Is there a gap in a qutrit chain with the moves 01 ↔ 21 and 11 ↔ 20?

Each site of an infinite chain has the states |0⟩, |1⟩, |2⟩, and H = Σhᵢ, where hᵢ acts on 2 consecutive sites as P₁ + P₂, with orthogonal projectors on
P₁: |01⟩ − |21⟩
P₂: 3|11⟩ − |20⟩
Bound Δ, the infimum of the positive spectrum over all finite defects and domain walls between zero-energy states.

All bounds are rounded outwards (lower ones down, upper ones up).

Up to period 3, the repeating patterns on which no term acts are 0 and 2.

Upper bounds. H maps a finite defect in such patterns only to other shapes and positions of it, and any positive level among these is at least Δ. A search of hundreds of defects for low levels gave these examples:
- …000 1 000… and …000 21 000… form a closed class, which stays in place. On it 2H = [[1,−1], [−1,1]]. Here there is 1 zero mode, and the next level is 1.
- …000 2 000…, …000 11 000…, …000 211 000… and …000 22 000… form a closed class, which stays in place. On it 10H = [[1,−3,0,0], [−3,14,−5,0], [0,−5,14,−3], [0,0,−3,1]]. Here there is 1 zero mode, and the next level is (10 − 3√10)/10 ≤ 0.05132.
- …000 112 000… belongs to a closed class of 16 shapes, which stays in place. Here there is 1 zero mode, and the next level is at most 0.01577.
- …222 0 222… reaches more than 1000 shapes. Keeping 3, 10, 40, 200, 1000 of them, always adding the narrowest neighbour (widths up to 3, 5, 7, 9, 11), and minimizing ⟨H²⟩/⟨H⟩, which ignores zero modes, gives Δ ≤ 0.0678, 0.0294, 0.0141, 0.00923, 0.00695.

On 3 sites, h₁+h₂ splits the strings on which it acts into connected classes:
001 021 (and 5 more with this spectrum): [[1,−1], [−1,1]]/2, eigenvalues 0, 1
011 020 211 220: [[14,−3,−5,0], [−3,1,0,0], [−5,0,14,−3], [0,0,−3,1]]/10, characteristic polynomial x(x − 1)(10x² − 20x + 1), eigenvalues 0, (10 − 3√10)/10, 1, (10 + 3√10)/10
111 120 201 221: [[18,−3,−3,0], [−3,1,0,0], [−3,0,6,−5], [0,0,−5,5]]/10, characteristic polynomial x(x − 1)(50x² − 100x + 7), eigenvalues 0, (10 − √86)/10, 1, (10 + √86)/10

Lower bounds. Let εₘ be the least nonzero level of m consecutive terms with open ends. Terms more than 1 apart commute, so their products are ≥ 0, and ‖h‖ ≤ 1. Squaring the block and adding its translates, as Knabe did, then gives Δ ≥ (mεₘ − 1)/(m − 1), which no length below makes positive. A semidefinite program also looks for a γ for which H² − γH splits into positive m-term pieces and positive distant products, so Δ ≥ γ.
m | largest matrix | εₘ ≥ | in the class of | unknowns in the program | γ | seconds
2 | 4 | 0.0513 | 011 | 2 | fails (≈ −0.86) | 0.02
3 | 8 | 0.0314 | 1111 | 18 | fails (≈ −0.12) | 0.04
4 | 16 | 0.0157 | 01111 | 116 | fails (≈ −0.015) | 0.1
5 | 32 | 0.0139 | 111111 | 660 | fails (≈ −0.0062) | 0.4
6 | 64 | 0.00877 | 0111111 | 3542 | fails (≈ −0.00078) | 12
7 | 128 | 0.00856 | 11111111 | – | not run | 0.4
8 | 256 | 0.00655 | 011111111 | – | not run | 1

So Δ ≤ 0.00695, and none of these lower bounds is positive.